Two-electron density-matrix bounds for HMgNH₂, (4e, 5o)

The model geometry is planar C2v, with these bond lengths in Å: Mg–N 1.89; N–H1, N–H2 1.01; Mg–H3 1.72. Angles: N–Mg–H3 180°, H1–N–Mg 126°. H is the Coulomb Hamiltonian of 4 electrons in the 5 natural orbitals of a ¹A₁ CASSCF/cc-pVDZ solution, with 9 inner orbitals (6 a₁, 1 b₁, 2 b₂) kept full. This finite model is defined by its integrals in double precision, and its lower bounds say nothing about the continuum.

Orbitals (C2v labels; main atomic weights; outer means beyond the valence shells):
1 (b₁): N 2pπ
2 (a₁): σ(Mg–H3); H3 1s 71%, Mg 3s 21%
3 (a₁): σ*(Mg–H3); Mg 3s 44%, H3 1s 28%
4 (b₁): partly outer N p
5 (b₂): outer

The determinant Φ with occupations |22000⟩ lies at −255.7977 hartree. E is H's lowest singlet eigenvalue, in millihartree (mEh) from there, and −E will be called the correlation energy. How closely does each positivity condition bound E, and what does it forbid?

Energy bounds are rounded outwards (lower ones down, upper ones up). The gaps and percentages that follow come from the printed numbers, and are rounded up where marked ≤ and down where marked ≥.

⟨H⟩ is linear in the one- and two-electron density matrices (the moments), so its minimum under conditions that every state obeys is a lower bound, here certified in interval arithmetic. The minimizing moments are called the optimum. With annihilators a, occupations n = a†a and their total N, ⟨B†B⟩ ≥ 0 for any linear combination B of monomials aa (D), a†a† (Q) or a†a (G). For aaa (T1) or a†aa (T2), the three-electron terms cancel in ⟨B†B + BB†⟩ ≥ 0. The moments are spin-invariant, and obey the sum rules ⟨X(N − 4)⟩ = ⟨XS_z⟩ = 0 for X = 1 or a†a. So the 4 electrons form 3 singlet and 3 triplet pairs, and the 6 holes 6 and 9. The 70 distinct moments fill blocks of these sizes.
operators | A₁ | A₂ | B₁ | B₂
D, Q, spin 0 | 7 | 2 | 4 | 2
D, Q, spin 1 | 2 | 2 | 4 | 2
G, spin 0 | 9 | 4 | 8 | 4
G, spin 1 | 9 | 4 | 8 | 4
T1, spin 1/2 | 12 | 8 | 12 | 8
T1, spin 3/2 | 2 | 4 | 2 | 2
T2, spin 1/2 | 38 | 24 | 38 | 25
T2, spin 3/2 | 14 | 12 | 14 | 10

H couples Φ by V = 126 mEh to a function with occupations |20200⟩ that lies Δ = 956 above it, so those two alone reach about Δ/2 − √(V² + Δ²/4) = −16. Full CI (18 ¹A₁ functions) gives a state Ψ with the leading weights |22000⟩ 0.9722, |20200⟩ 0.0155, |02020⟩ 0.0089, |20002⟩ 0.0032 and occupations 1.982, 1.962, 0.031, 0.018, 0.006. Ψ proves E ≤ −33.8492 and is numerically exact, so a lower bound's gap to that is its own slack. Among cheaper upper bounds, CISD (11 functions) gives −33.42 and CISDT (15 functions) gives −33.42.

In the ladder, Pauli caps each spin orbital at one electron. An eigenvalue is the least value of a condition's mean square over B with coefficients of norm 1, and the last column has those below −10⁻⁵ of the next two conditions, at each optimum.
conditions | E ≥ | gap | gap over −E | seconds | eigenvalues
D | −906 | 872.1508 | 2577% | 0.01 | Q −1.0, G −2.0
D+Pauli | −906 | 872.1508 | 2577% | 0.01 | Q −1.0, G −2.0
DQ | −40.42 | 6.5708 | 19% | 0.01 | G −0.069, T1 −0.031
DG | −33.9151 | 0.0659 | 0.19% | 0.02 | Q −0.0025, T1 −0.0086
DQG | −33.9112 | 0.0620 | 0.18% | 0.03 | T1 −0.0084, T2 −0.017
DQG+T1 | −33.8693 | 0.0201 | 0.059% | 0.04 | T2 −0.0052
DQG+T2 | −33.8493 | 0.0001 | ≤ 0.00030% | 0.07 | –
DQG+T1+T2 | −33.8493 | 0.0001 | ≤ 0.00030% | 0.09 | –

The D+Pauli optimum violates Q, for example on orbital 1 [N 2pπ]. For B = a†₁↑a†₁↓, B†B = (1−n₁↑)(1−n₁↓) = 1 − n₁↑ − n₁↓ + n₁↑n₁↓ has the mean 0.009 in Ψ, but −0.906 in that optimum. In all, Q closes 99.2% of the D+Pauli gap. Imposing this inequality alone gives E ≥ −431, or 55% of the gain from Q.

The DQ optimum violates G, for example on orbitals 1 [N 2pπ], 2 [σ(Mg–H3)], 3 [σ*(Mg–H3)] and 4 [partly outer N p]. Take B₁ = a†₃↑a₂↑, B₂ = a†₁↑a₄↑ and B₃ = a†₂↓a₃↓.
rounded mean of | Ψ | DQ
B₁†B₁ = n₂↑(1−n₃↑) = n₂↑ − n₂↑n₃↑ | 0.981 | 0.985
B₂†B₂ = (1−n₁↑)n₄↑ = n₄↑ − n₁↑n₄↑ | 0.009 | 0.012
B₃†B₃ = (1−n₂↓)n₃↓ = n₃↓ − n₂↓n₃↓ | 0.016 | 0.012
B₁†B₂ = a†₂↑a₃↑a†₁↑a₄↑ = −a†₁↑a†₂↑a₄↑a₃↑ | −0.001 | −0.108
B₁†B₃ = a†₂↑a₃↑a†₂↓a₃↓ = a†₂↑a†₂↓a₃↓a₃↑ | −0.124 | −0.127
B₂†B₃ = a†₄↑a₁↑a†₂↓a₃↓ = −a†₂↓a†₄↑a₃↓a₁↑ | 0.000 | 0.000
For B = B₁ + 3B₂ + 3B₃, the last column gives ⟨B†B⟩ = 0.985 + 9×0.012 + 9×0.012 − 6×0.108 − 6×0.127 + 18×0.000 = −0.209, against 0.456 in Ψ. In all, G closes 99.1% of the DQ gap. Imposing this 3×3 block alone gives E ≥ −37.78, or 41% of the gain from G. All of G on these 4 orbitals gives E ≥ −33.9700, or 99.1% of that gain.

The DG optimum violates Q, for example on orbitals 1 [N 2pπ], 2 [σ(Mg–H3)], 3 [σ*(Mg–H3)] and 4 [partly outer N p]. Take B₁ = a†₄↑a†₄↓, B₂ = a†₁↑a†₁↓ and B₃ = a†₂↑a†₃↓.
rounded mean of | Ψ | DG
B₁†B₁ = (1−n₄↑)(1−n₄↓) = 1 − n₄↑ − n₄↓ + n₄↑n₄↓ | 0.9909 | 0.9909
B₂†B₂ = (1−n₁↑)(1−n₁↓) = 1 − n₁↑ − n₁↓ + n₁↑n₁↓ | 0.0091 | 0.0091
B₃†B₃ = (1−n₂↑)(1−n₃↓) = 1 − n₂↑ − n₃↓ + n₂↑n₃↓ | 0.0032 | 0.0032
B₁†B₂ = a₄↓a₄↑a†₁↑a†₁↓ = a†₁↑a†₁↓a₄↓a₄↑ | −0.0948 | −0.0951
B₁†B₃ = a₄↓a₄↑a†₂↑a†₃↓ = a†₂↑a†₃↓a₄↓a₄↑ | 0.0000 | 0.0002
B₂†B₃ = a₁↓a₁↑a†₂↑a†₃↓ = a†₂↑a†₃↓a₁↓a₁↑ | 0.0000 | −0.0018
For B = B₁ + 9B₂ + 4B₃, the last column gives ⟨B†B⟩ = 0.9909 + 81×0.0091 + 16×0.0032 − 18×0.0951 + 8×0.0002 − 72×0.0018 = −0.0606, against 0.0728 in Ψ. In all, Q closes 5.9% of the DG gap. Imposing this 3×3 block alone gives E ≥ −33.9135, or 41% of the gain from Q. All of Q on these 4 orbitals gives E ≥ −33.9112, or 100% of that gain.

The DQG optimum violates T1, for example on orbitals 1 [N 2pπ], 2 [σ(Mg–H3)] and 3 [σ*(Mg–H3)]. Take B₁ = a₂↓a₂↑a₁↑ and B₂ = a₃↓a₃↑a₁↑ (braces are anticommutators).
rounded mean of | Ψ | DQG
{B₁†, B₁} = n₁↑n₂↑n₂↓ + (1−n₁↑)(1−n₂↑)(1−n₂↓) = 1 − n₁↑ − n₂↑ − n₂↓ + n₁↑n₂↑ + n₁↑n₂↓ + n₂↑n₂↓ | 0.972 | 0.990
{B₂†, B₂} = n₁↑n₃↑n₃↓ + (1−n₁↑)(1−n₃↑)(1−n₃↓) | 0.024 | 0.007
{B₁†, B₂} = [n₁↑ + (1−n₁↑)]a†₂↑a†₂↓a₃↓a₃↑ = a†₂↑a†₂↓a₃↓a₃↑ | −0.124 | −0.124
In the last column the cross term's size exceeds the Cauchy–Schwarz limit √(0.990×0.007) = 0.083. For B = B₁ + 6B₂, ⟨B†B + BB†⟩ = 0.990 + 36×0.007 − 12×0.124 = −0.246, against 0.348 in Ψ. In all, T1 closes 68% of the DQG gap. Imposing this 2×2 block alone gives E ≥ −33.8889, or 53% of the gain from T1. All of T1 on these 3 orbitals gives E ≥ −33.8888, or 53% of that gain.

T2 closes 99.8% of the DQG gap. Its eigenvalue −0.017 at that optimum belongs to B = 0.50 n₂↓a₂↑ − 0.49 n₃↑a₂↑ − 0.49 n₃↓a₂↑ + 0.25 n₄↓a₂↑ + 0.25 n₄↑a₂↑ + …

The DQG+T1 optimum violates T2, for example on orbitals 2 [σ(Mg–H3)], 3 [σ*(Mg–H3)] and 4 [partly outer N p]. Take B₁ = a†₂↓a₃↓a₃↑, B₂ = n₃↑a₂↑ and B₃ = n₄↑a₂↑, with {B₁†, B₃} = 0.
rounded mean of | Ψ | DQG+T1
{B₁†, B₁} = (1−n₂↓)n₃↑n₃↓ + n₂↓(1−n₃↑)(1−n₃↓) = n₂↓ − n₂↓n₃↑ − n₂↓n₃↓ + n₃↑n₃↓ | 0.9968 | 0.9968
{B₂†, B₂} = n₂↑n₃↑ + (1−n₂↑)n₃↑ | 0.0157 | 0.0157
{B₃†, B₃} = n₂↑n₄↑ + (1−n₂↑)n₄↑ | 0.0091 | 0.0091
{B₁†, B₂} = a†₃↑a₃↑a₂↑a†₃↑a†₃↓a₂↓ = −a†₃↑a†₃↓a₂↓a₂↑ | 0.1239 | 0.1240
{B₂†, B₃} = n₂↑n₃↑n₄↑ + (1−n₂↑)n₃↑n₄↑ = n₃↑n₄↑ | 0.0001 | 0.0045
For B = B₁ − 7B₂ + 3B₃, the last column gives ⟨B†B + BB†⟩ = 0.9968 + 49×0.0157 + 9×0.0091 − 14×0.1240 − 42×0.0045 = −0.0770, against 0.1092 in Ψ. In all, T2 closes 99.5% of the DQG+T1 gap. Imposing this 3×3 block alone gives E ≥ −33.8563, or 65% of the gain from T2. All of T2 on these 3 orbitals gives E ≥ −33.8503, or 95% of that gain.

The optima's moments, here and above, are uncertified. In this selection, n with no arrow counts both spins.
rounded mean of | Ψ | DQG+T1+T2 | DQG+T1 | DQG | DQ
n₁ | 1.982 | 1.982 | 1.982 | 1.982 | 1.976
n₂ | 1.962 | 1.962 | 1.962 | 1.962 | 1.970
n₃ | 0.031 | 0.031 | 0.031 | 0.031 | 0.024
n₄ | 0.018 | 0.018 | 0.018 | 0.018 | 0.024
n₅ | 0.006 | 0.006 | 0.006 | 0.006 | 0.006
a†₃↑a†₃↓a₂↓a₂↑ | −0.124 | −0.124 | −0.124 | −0.124 | −0.127
a†₄↑a†₄↓a₁↓a₁↑ | −0.095 | −0.095 | −0.095 | −0.095 | −0.133
a†₅↑a†₅↓a₂↓a₂↑ | −0.056 | −0.056 | −0.056 | −0.056 | −0.067

So −33.8493 ≤ E ≤ −33.8492. CISD provably holds at least 33.42/33.9112 ≥ 98.5% of the correlation energy by DQG, and 33.42/33.8493 ≥ 98.7% by DQG+T1+T2.